The order of 4 forms of CH₂N, by two-sided energy bounds

A. H₂CN is planar (yz), with C–N in that order along the twofold axis z. It has C–H = 1.11 Å, C–N = 1.24 Å and ∠HCN = 122°. Its state is the lowest ²B₂ in C₂v, from 4a₁² 1b₂² 5a₁² 1b₁² 2b₂¹.
B. H₂NC is planar (yz), with N–C in that order along the twofold axis z. It has N–H = 1.03 Å, N–C = 1.29 Å and ∠HNC = 123°. Its state is the lowest ²B₂ in C₂v, from 4a₁² 1b₂² 1b₁² 5a₁² 2b₂¹.
C. HCNH is a chain H–C–N–H′ with dihedral angle τ (0° is cis), with z pointing from C to N and H in the yz plane on the +y side. It has C–H = 1.11 Å, C–N = 1.22 Å, N–H′ = 1.03 Å, ∠HCN = 134°, ∠H′NC = 122° and τ = 0°. Its state is the lowest ²A′ in Cs, from 4a′² 5a′² 6a′² 1a″² 7a′¹.
D. HCNH is a chain H–C–N–H′ with dihedral angle τ (0° is cis), with z pointing from C to N and H in the yz plane on the +y side. It has C–H = 1.11 Å, C–N = 1.23 Å, N–H′ = 1.03 Å, ∠HCN = 125°, ∠H′NC = 119° and τ = 180°. Its state is the lowest ²A′ in Cs, from 4a′² 5a′² 6a′² 1a″² 7a′¹.

At each geometry Ĥ is the Coulomb Hamiltonian of 9 electrons (6 more are frozen) in 9 orbitals: the highest occupied orbitals of restricted Hartree–Fock in cc-pVTZ, and the virtual combinations that complete the STO-3G space by largest overlap. Its rounded integrals define a finite-basis problem, not the continuum one. Bound the energy differences, in mEh, from k Lanczos steps on each Hartree–Fock (HF) determinant. Bounds are rounded outwards. Widths are taken from the printed bounds; other table entries, intermediate steps and diagnostics use unrounded values.

As exceptions, Ritz differences, bounds on differences and percentages based on them come from bounds that are already rounded. The percentage after “at least” is rounded down.

Count each spectrum from its own HF energy (−93.455 Eh for A), so that the first Lanczos element is a₁ = 0. Later diagonal elements are a_k, and off-diagonal ones b_k. β is the second level rounded down, proved by an untimed Cholesky factorization of the whole matrix with its lowest state lifted. Percentages are the largest uncertified weights of excitations.
form | HF energy | states | second level | β | largest part of b₁² | b₁ | a₂ | b₂
A | 0 | 2252 | 93% 1b₁ → 2b₁ | 195 | 17% 5a₁ 1b₁ → 2b₁ 7a₁ | 386.34 | 1850.38 | 811.32
B | 43.35777 | 2252 | 92% 1b₁ → 2b₁ | 272 | 12% 1b₂² → 3b₂² | 363.90 | 2006.40 | 808.39
C | 29.6802 | 4508 | 81% 6a′ → 7a′ | 123 | 14% 1a″² → 2a″² | 395.43 | 1936.02 | 859.63
D | 24.25721 | 4508 | 75% 6a′ → 7a′ | 142 | 14% 5a′ 1a″ → 2a″ 10a′ | 396.47 | 1910.95 | 847.44

The lowest Ritz value U is an upper bound, and Temple's U − σ²/(β − U) a lower one. Lehmann's, the best from the same moments, is the lowest level after adding the diagonal element that makes β an eigenvalue. Take k = 2. For A, U = 1850.38/2 − √(1850.38²/4 + 386.34²) ≈ −77.42, with the residual σ = 811.32×77.42/√(386.34² + 77.42²) = 159.41, so Temple gives −77.42 − 159.41²/272.42 ≈ −170.8. Lehmann's extra element is 195 + 811.32²/(1850.38 − 195 + 386.34²/195) = 466.9, which gives −156.9. For D, U = 1910.95/2 − √(1910.95²/4 + 396.47²) ≈ −78.99, with the residual σ = 847.44×78.99/√(396.47² + 78.99²) = 165.58, so Temple gives −78.99 − 165.58²/220.99 ≈ −203.1. Lehmann's extra element is 142 + 847.44²/(1910.95 − 142 + 396.47²/142) = 391.7, which gives −184.9.

To enclose the difference between D and A (uncertified, 22.37), start from that of the HF energies, add a bound on the first one's correlation energy, and subtract the opposite bound on the second's. The correlation energies shown use Lehmann's bound:
k | ms | correlation, A | correlation, D | Ritz difference (no bound) | Temple | Lehmann | width/difference
1 | 16 | [−765.5, 0] | [−1107.0, 0] | 24.3 | [−1082.8, 789.8] | [−1082.8, 789.8] | 84
2 | 31 | [−156.9, −77.4] | [−184.9, −78.9] | 22.8 | [−101.5, 116.2] | [−83.3, 102.3] | 8.3
3 | 46 | [−108.3, −87.3] | [−117.1, −89.2] | 22.36 | [−17.5, 52.8] | [−5.6, 43.4] | 2.2
4 | 61 | [−98.7, −90.6] | [−103.2, −92.6] | 22.26 | [3.3, 37.2] | [11.6, 30.4] | 0.84
6 | 90 | [−94.3, −92.7] | [−96.6, −94.6] | 22.36 | [18.5, 26.2] | [20.3, 24.0] | 0.17
8 | 120 | [−93.66, −93.26] | [−95.63, −95.15] | 22.37 | [20.88, 23.72] | [21.88, 22.77] | 0.040
10 | 150 | [−93.574, −93.488] | [−95.49, −95.36] | 22.39 | [21.975, 22.771] | [22.255, 22.472] | 0.0097
12 | 180 | [−93.550, −93.532] | [−95.440, −95.408] | 22.38 | [22.296, 22.434] | [22.349, 22.400] | 0.0023

Against the uncertified −93.54 and −95.42, the printed upper bounds at k = 4 are off by 2.94 and 2.82, which cancel to 0.12 in their difference. In the enclosure they add, along with Lehmann's 5.16 and 7.78, to 18.7 before its own rounding. The first row to prove that D lies above A is k = 4. Correlation within this space lowers the difference by at least 7.6%.

form | largest weights (uncertified) | correlation, k = 12 | above A | kJ/mol | CCSD(T), kJ/mol
A | 93% ROHF and 2.5% 1b₁² → 2b₁² | [−93.550, −93.532] | 0 | 0 | 0
B | 94% ROHF | [−76.414, −76.409] | [60.475, 60.499] | [158.77, 158.85] | 125.6
C | 93% ROHF and 1.9% 1a″² → 2a″² | [−94.062, −94.019] | [29.150, 29.212] | [76.53, 76.70] | 56.5
D | 93% ROHF and 1.9% 1a″² → 2a″² | [−95.440, −95.408] | [22.349, 22.400] | [58.67, 58.82] | 36.1

No other symmetry of the same spin in this space falls below these bounds. The last column, uncertified, correlates the valence electrons in all of cc-pVTZ. It puts D 39% below the middle of its interval, an effect of the small space that the bounds do not cover.